A donor in a prolate valley

The masses along x, y and z are 1, 1 and 5. In effective atomic units H = ½p_x² + ½p_y² + 0.1p_z² − 1/r. Enclose E, the second level with L_z = m = 0 and even parity under z → −z, in the 3D continuum.

Bounds are rounded outwards (lower ones down, upper ones up). Gaps and percentages come from the printed numbers.

Lowering every inverse mass to 0.2 leaves a Coulomb level with n = 2, so E ≥ −1/(2·0.2·2²) ≥ −0.6250.

To prove E ≥ ε, show that H − ε has at most one negative eigenvalue. For a share t of the kinetic energy, write H − ε = [t(p² + λ²)/2 − 1/r] + W. The bracket is diagonal in the Sturmians, which are Coulomb functions with the common exponent λ and ⟨1/r⟩ = 1. Its entries are tλn − 1, with n = radial nodes + ℓ + 1, so only the first few are negative. W is a sum of squares ‖Xψ‖². Projecting each Xψ on a few Sturmians can only lower it, and leaves a finite matrix (Bazley–Fox).

Take t = 0.2, λ = 1.65 and ε = −0.2723, so that W = 0.4(p_x² + p_y²) + 0.00005. Drop the last term, which is positive. Let c₁ to c₁₂ be ψ's coefficients on (nℓ) = 1s, 2s, 3s, 3d, 4s, 4d, 5s, 5d, 5g, 6s, 6d, 6g. The bracket is nonnegative on all others, and on these it gives
  −0.67c₁² − 0.34c₂² − 0.01c₃² − 0.01c₄² + 0.32c₅² + 0.32c₆² + 0.65c₇² + 0.65c₈² + 0.65c₉² + 0.98c₁₀² + 0.98c₁₁² + 0.98c₁₂².
Projected on n ≤ 5, the term in p_x² + p_y² adds
  0.4274(c₁ + (31√2/68)c₂ − (3√3/34)c₃ + (21√6/68)c₄ − (4/17)c₅ + (7/17)c₆ − (5√5/34)c₇ + (5√14/68)c₈ − (5√6/68)c₁₀ + (√21/34)c₁₁)²
  + 0.6018(c₂ + (25√6/93)c₃ − (5√3/93)c₄ − (8√2/31)c₅ + (14√2/31)c₆ − (5√10/31)c₇ + (5√7/31)c₈ − (5√3/31)c₁₀ + (√42/31)c₁₁)²
  + 0.7097(c₃ − (√2/10)c₄ + (3√3/10)c₅ − (3√3/50)c₆ − (√15/5)c₇ + (√42/10)c₈ − (3√2/10)c₁₀ + (3√7/25)c₁₁)²
  + 0.6600(c₄ + (2√6/15)c₆ − (√21/21)c₈ + (2√105/21)c₉ − (√14/35)c₁₁ + (√42/21)c₁₂)²
  + 0.6600(c₅ − (1/5)c₆ − (√6/3)c₁₀ + (2√21/15)c₁₁)²
  + 0.6336(c₆ − (√21/14)c₁₁ + (5√7/14)c₁₂)².
The sum has the diagonal −0.243, 0.439, 0.971, 0.914, 1.28, 1.38, 1.28, 1.12, 1.28, 1.61, 1.41, 1.61. Eliminating c₁₂ down to c₁ gives the pivots 1.61, 1.38, 1.45, 1.25, 1.04, 0.993, 1.03, 0.878, 0.542, 0.368, −0.0057, 1.49. With only one negative pivot, E ≥ −0.2723.

Now every square is projected on n ≤ N + 1 and ℓ ≤ max ℓ + 1. The upper bound is Rayleigh–Ritz's on n ≤ N, with its own λ, and both are checked in interval arithmetic.
N | max ℓ | functions | λ | t | lower | upper | gap/binding | seconds, given λ
2 | 1 | 2 | 1.9 | 0.2 | −0.37 | −0.170 | 0.89 | 0.08
3 | 2 | 4 | 1.8 | 0.2 | −0.34 | −0.187 | 0.68 | 0.07
5 | 4 | 9 | 1.5 | 0.2 | −0.260 | −0.2161 | 0.19 | 0.09
7 | 6 | 16 | 1.5 | 0.2 | −0.2350 | −0.2229 | 0.054 | 0.07
10 | 9 | 30 | 2 | 0.11 | −0.2281 | −0.22515 | 0.013 | 0.1
14 | 10 | 54 | 2.5 | 0.072 | −0.22620 | −0.225431 | 0.0034 | 0.1
20 | 12 | 98 | 3 | 0.05 | −0.22569 | −0.225487 | 9.0e-4 | 0.1
28 | 15 | 168 | 4 | 0.028 | −0.225552 | −0.2254947 | 2.5e-4 | 0.2
40 | 19 | 310 | 5 | 0.018 | −0.225512 | −0.2254962 | 7.0e-5 | 0.4
56 | 24 | 572 | 6 | 0.012 | −0.2255011 | −0.2254964 | 2.1e-5 | 1
The binding energy obeys 0.2254964 ≤ −E ≤ 0.2255011, and relative gaps use its lower end. The earlier lower bounds fall short of the best upper one by 177% (heaviest mass) and 21% (the worked projection).

At N = 40 and ε = −0.225512, W = 0.491(p_x² + p_y²) + 0.091p_z² + 0.000512. Without the term in p_x² + p_y², the bound is −3.2; without p_z², the bound is −0.56.

Keeping only the lowest angular momenta, at N = 40 and the same λ, with t searched afresh:
max ℓ | its weight in ψ at N = 56 (uncertified) | lower | upper
0 | 0.8591 | −0.51 | −0.170
2 | 0.1139 | −0.37 | −0.210
4 | 0.0229 | −0.279 | −0.2223
6 | 0.0036 | −0.2274 | −0.22497
8 | 4.9e-4 | −0.22560 | −0.225419

The best Ritz function's moments (uncertified) are ⟨1/r⟩ ≈ 0.451, ⟨x² + y²⟩ ≈ 8.70, ⟨z²⟩ ≈ 3.66, ⟨p_x² + p_y²⟩ ≈ 0.272 and ⟨p_z²⟩ ≈ 0.893.

Other levels, bounded the same way:
sector | level | lower | upper | level − E ≥ | ≤
m = 0, odd in z | 1 | −0.29331 | −0.29329 | −0.06782 | −0.06778
m = 1, even in z | 1 | −0.16126 | −0.16125 | 0.06423 | 0.06426
m = 1, odd in z | 1 | −0.09822 | −0.09820 | 0.12727 | 0.12731
m = 0, even in z | 1 | −0.79114 | −0.79108 | −0.56565 | −0.56557

Varying the mass along z:
mass along z | binding at least | at most
1.5 | 0.14348 | 0.14350
3.5 | 0.19605 | 0.19607
5 | 0.22549 | 0.22551
7 | 0.25776 | 0.25778